Particular solutions in a convex quadrilateral

The vertices are A(0, 0), B(3, 0), C(2, 2) and D(0, 1), anticlockwise. Enclose the lowest eigenvalues of the continuum −∇² with hard walls.

Bounds are rounded outwards (lower ones down, upper ones up), and the relative error ε is rounded up.

In polar coordinates about a corner, with θ = 0 on the next side and continuous across the polygon, write [ν] = J_ν(2.37r) sin νθ. If ν is a multiple of 180°/angle, this vanishes on both adjacent sides. The sum u of the terms below solves −∇²u = 2.37²u exactly, and is fitted to be small on the walls. Every fit starts from an accurate finite-element estimate of the level.

corner | angle | terms | r, θ at (1.4, 0.8) | value there
A | 90° | 0.14[2] + 0.02[4] − 0.13[6] + 0.61[8] | 1.612, 29.7° | 0.0516
B | 63.43° | 2.97[2.838] − 1.94[5.675] | 1.789, 36.9° | 1.3366
C | 90° | −2.95[2] − 0.88[4] − 1.21[6] | 1.342, 36.9° | −1.4334
D | 116.57° | 1.03[1.544] − 2.1[3.088] − 0.14[4.633] + 1.05[6.177] − 0.78[7.721] | 1.414, 81.9° | 1.0480

side | u at its midpoint, corner by corner | proved bound on its size along the side
AB | −0.0196 + 0.0213 = 0.0017 | 0.0028
BC | −0.0465 + 0.0454 = −0.0011 | 0.0033
CD | 0.0400 − 0.0386 = 0.0014 | 0.0027
DA | 0.2287 − 0.2291 = −0.0004 | 0.0025

On the disc of radius 0.8 about (1.4, 0.8), the angular mean of u is 1.003 J₀(2.37r), whose square integrates to 1.003²π×0.8²(J₀² + J₁²), with J₀ = 0.284 and J₁ = 0.581 at the rim. So ‖u‖ ≥ 0.919. Then ε = (wall maximum)√area/‖u‖ ≤ 0.0033√4/0.919 ≤ 0.0072, and Moler–Payne puts a level between 2.37²/(1 ± ε), in [5.576, 5.658]. It is λ₁, since finite elements prove λ₂ ≥ 10.7. Longer sums, with the wavenumber refitted, give:

terms | relative error ε | lower | upper | time
16 | 0.0012 | 5.613 | 5.628 | 80 ms
24 | 5.5×10⁻⁵ | 5.61986 | 5.62049 | 0.1 s
32 | 1.1×10⁻⁶ | 5.620171 | 5.620184 | 0.1 s
40 | 9.2×10⁻⁸ | 5.6201767 | 5.6201778 | 0.2 s

With one corner left out and all 32 terms placed at the others, ε is 0.0044 without D (ν = 1.544), 3.1×10⁻⁵ without B (ν = 2.838), 2.4×10⁻⁵ without A (ν = 2) and 1.6×10⁻⁵ without C (ν = 2).

Higher levels are enclosed in the same way, and numbered by finite-element bounds on their neighbours.

level | the one before ≤ | the next ≥ | ε, 40 terms | enclosure
2 | 5.63 | 15.6 | 4.6×10⁻⁷ | 10.8160915 to 10.8161015
3 | 10.9 | 18.4 | 4.0×10⁻⁷ | 15.802447 to 15.802461
4 | 15.9 | 23.3 | 7.5×10⁻⁷ | 18.705280 to 18.705309